Bottom of the lowest band, from local energies, in a hexagonal lattice with plane group p31m

A particle in the infinite continuum has H = −∇² + V, where

V = 2 C₁ − 1.5 C₂ + 0.8 C₃
C₁ = sin(2x − y) − sin(x − 2y) − sin(x + y)
C₂ = cos 2x + cos 2y + cos(2x − 2y)
C₃ = sin(3x − 2y) + sin(3x − y) − sin(2x − 3y) − sin(2x + y) − sin(x − 3y) − sin(x + 2y)

The coordinates are the phases bᵢ·r of the cell's reciprocal basis, so ∇² = ∂x² + ∂x∂y + ∂y², with energies in units of ħ²b₁²/2m. Reciprocal vectors G = (h, j) have integer entries, and |G|² = h² + hj + j². Bound the least energy E₀, which is measured from V's mean.

Bounds are rounded outwards (lower ones down, upper ones up). Percentages come from the printed numbers.

Term by term V ≥ −(2×3 + 1.5×3 + 0.8×6) = −15.3, and subdividing the cell proves V ≥ v = −5.75. To improve on E₀ ≥ −5.75, write H = (∇ + ∇S)†·(∇ + ∇S) + ε, with S real and periodic. Here ε = V + ∇²S − |∇S|² is the local energy of exp(−S). The first term is nonnegative and annihilates exp(−S), so min ε ≤ E₀ ≤ max ε (Barta).

Build S from C₁, C₂ and C₃. Each symmetrized wave C below has −∇²C = tC, so its coefficient in ∇Cᵢ·∇Cⱼ is that in CᵢCⱼ times (tᵢ + tⱼ − t)/2.

wave | t | size at most
C₁ | 3 | 3
C₂ | 4 | 3
C₃ | 7 | 6
C₄ = cos x + cos y + cos(x − y) | 1 | 3
C₅ = cos(2x − y) + cos(x − 2y) + cos(x + y) | 3 | 3
C₆ = cos(3x − 2y) + cos(3x − y) + cos(2x − 3y) + cos(2x + y) + cos(x − 3y) + cos(x + 2y) | 7 | 6
C₇ = cos 3x + cos 3y + cos(3x − 3y) | 9 | 3
C₈ = cos(4x − 2y) + cos(2x − 4y) + cos(2x + 2y) | 12 | 3
C₉ = cos(4x − 3y) + cos(4x − y) + cos(3x − 4y) + cos(3x + y) + cos(x − 4y) + cos(x + 3y) | 13 | 6
C₁₀ = sin(4x − 3y) + sin(4x − y) − sin(3x − 4y) − sin(3x + y) − sin(x − 4y) − sin(x + 3y) | 13 | 6
C₁₁ = cos 4x + cos 4y + cos(4x − 4y) | 16 | 3
C₁₂ = cos(5x − 3y) + cos(5x − 2y) + cos(3x − 5y) + cos(3x + 2y) + cos(2x − 5y) + cos(2x + 3y) | 19 | 6
C₁₃ = sin(5x − 3y) + sin(5x − 2y) − sin(3x − 5y) − sin(3x + 2y) − sin(2x − 5y) − sin(2x + 3y) | 19 | 6
C₁₄ = cos(5x − 4y) + cos(5x − y) + cos(4x − 5y) + cos(4x + y) + cos(x − 5y) + cos(x + 4y) | 21 | 6
C₁₅ = sin(5x − 4y) + sin(5x − y) − sin(4x − 5y) − sin(4x + y) − sin(x − 5y) − sin(x + 4y) | 21 | 6
C₁₆ = cos 5x + cos 5y + cos(5x − 5y) | 25 | 3
C₁₇ = cos(6x − 3y) + cos(3x − 6y) + cos(3x + 3y) | 27 | 3
C₁₈ = cos(6x − 4y) + cos(6x − 2y) + cos(4x − 6y) + cos(4x + 2y) + cos(2x − 6y) + cos(2x + 4y) | 28 | 6

C₁² = 3/2 − C₅ + C₇ − (1/2) C₈, so |∇C₁|² = 9/2 − (3/2) C₅ − (3/2) C₇ + (3/2) C₈
C₁C₂ = −(1/2) C₃ + (1/2) C₁₀, so ∇C₁·∇C₂ = −(3/2) C₁₀
C₁C₃ = C₄ − C₂ − (1/2) C₆ + (1/2) C₉ + C₁₁ − (1/2) C₁₂, so ∇C₁·∇C₃ = (9/2) C₄ − 3 C₂ − (3/4) C₆ − (3/4) C₉ − 3 C₁₁ + (9/4) C₁₂
C₂² = 3/2 + C₂ + C₈ + (1/2) C₁₁, so |∇C₂|² = 6 + 2 C₂ − 2 C₈ − 2 C₁₁
C₂C₃ = −C₁ − (1/2) C₁₀ + (1/2) C₁₃ + (1/2) C₁₅, so ∇C₂·∇C₃ = −4 C₁ + (1/2) C₁₀ − 2 C₁₃ − (5/2) C₁₅
C₃² = 3 + C₄ − C₅ − C₆ − C₈ + C₁₁ + C₁₄ + C₁₆ − C₁₇ − (1/2) C₁₈, so |∇C₃|² = 21 + (13/2) C₄ − (11/2) C₅ − (7/2) C₆ − C₈ − C₁₁ − (7/2) C₁₄ − (11/2) C₁₆ + (13/2) C₁₇ + (7/2) C₁₈

For S = s₁C₁ + s₂C₂ + s₃C₃, ε has mean −4.5 s₁² − 6 s₂² − 21 s₃², and its terms include C₁ times 2 − 3 s₁ + 8 s₂s₃, C₂ times −1.5 − 4 s₂ + 6 s₁s₃ − 2 s₂² and C₃ times 0.8 − 7 s₃.

The coefficients 2/3, −0.375 and 4/35 would make ∇²S cancel V. Tuned for a term-by-term estimate, S = 0.036 C₁ − 0.18 C₂ + 0.11 C₃ gives
ε = −0.454332 + 1.7336 C₁ − 0.82104 C₂ + 0.03 C₃ − 0.11429 C₄ + 0.068494 C₅ + 0.04829 C₆ + 0.001944 C₇ + 0.074956 C₈ + 0.00594 C₉ + 0.00036 C₁₀ + 0.10066 C₁₁ − 0.01782 C₁₂ − 0.0792 C₁₃ + 0.04235 C₁₄ − 0.099 C₁₅ + 0.06655 C₁₆ − 0.07865 C₁₇ − 0.04235 C₁₈.
The waves add up to at most 11.373 in size, so E₀ ≥ −11.83, which is no better than v.

Tuned for the true minimum, S = 0.32 C₁ − 0.18 C₂ + 0.075 C₃ gives
ε = −0.773325 + 0.932 C₁ − 0.7008 C₂ + 0.275 C₃ − 0.2525625 C₄ + 0.1845375 C₅ + 0.0556875 C₆ + 0.1536 C₇ − 0.083175 C₈ + 0.036 C₉ − 0.1593 C₁₀ + 0.214425 C₁₁ − 0.108 C₁₂ − 0.054 C₁₃ + 0.0196875 C₁₄ − 0.0675 C₁₅ + 0.0309375 C₁₆ − 0.0365625 C₁₇ − 0.0196875 C₁₈.
At (0, π), ε ≈ −2.69, and subdivision proves −2.81 ≤ ε ≤ 4.0 everywhere.

Since min ε is concave in S, it can be maximized numerically, and then proved by subdivision. The listed waves join S in order of their terms' sizes in the last ε above. The shortfall is measured from the upper end of −2.1203 ≤ E₀ ≤ −2.1202, which Ritz's method and a Schur complement give in 468 fully symmetric functions (the ground state is positive, so it has that symmetry).

waves in S | rounded coefficients of C₁, C₂, C₃ | E₀ ≥ | relative shortfall | time
C₁, C₂ and C₃ | 0.32, −0.18, 0.075 | −2.80 | 32% | 30 ms
+ C₄, C₁₀ | 0.33, −0.18, 0.082 | −2.77 | 31% | 27 ms
+ C₅, C₁₁, C₁₂ | 0.35, −0.25, 0.10 | −2.59 | 22% | 70 ms
+ C₆, C₇, C₈, C₁₃, C₁₅ | 0.43, −0.25, 0.083 | −2.29 | 8.0% | 0.1 s
+ C₉, C₁₄, C₁₆, C₁₇, C₁₈ | 0.42, −0.25, 0.084 | −2.25 | 6.1% | 0.3 s
+ 18 more from the previous row's ε | 0.48, −0.28, 0.093 | −2.169 | 2.3% | 2.1 s

Second-order perturbation theory gives −2²×(3/2)/3 − 1.5²×(3/2)/4 − 0.8²×3/7 ≈ −3.118, which is provably too low, by about 47% of |E₀|.

Scale V by λ, and compare the first row's bound and relative shortfall with those of the Schur complement on the 7 functions of least t, which lowers λV among the rest to a floor proved afresh for each λ. Barta's bounds use the unrounded coefficients.

λ | E₀ at most | floor of λV | rounded coefficients in S | Barta | Schur
0.25 | −0.18130 | −1.44 | 0.13, −0.072, 0.026 | −0.346 (91%) | −0.18165 (0.19%)
1 | −2.1202 | −5.75 | 0.32, −0.18, 0.075 | −2.80 (32%) | −2.28 (7.5%)
4 | −14.3 | −23 | 0.68, −0.33, 0.18 | −15.7 (9.8%) | −21.1 (48%)
16 | −73.1 | −91.9 | 1.4, −0.44, 0.39 | −75.1 (2.7%) | −108.9 (49%)

Barta's bound is the higher only at λ = 4 and 16.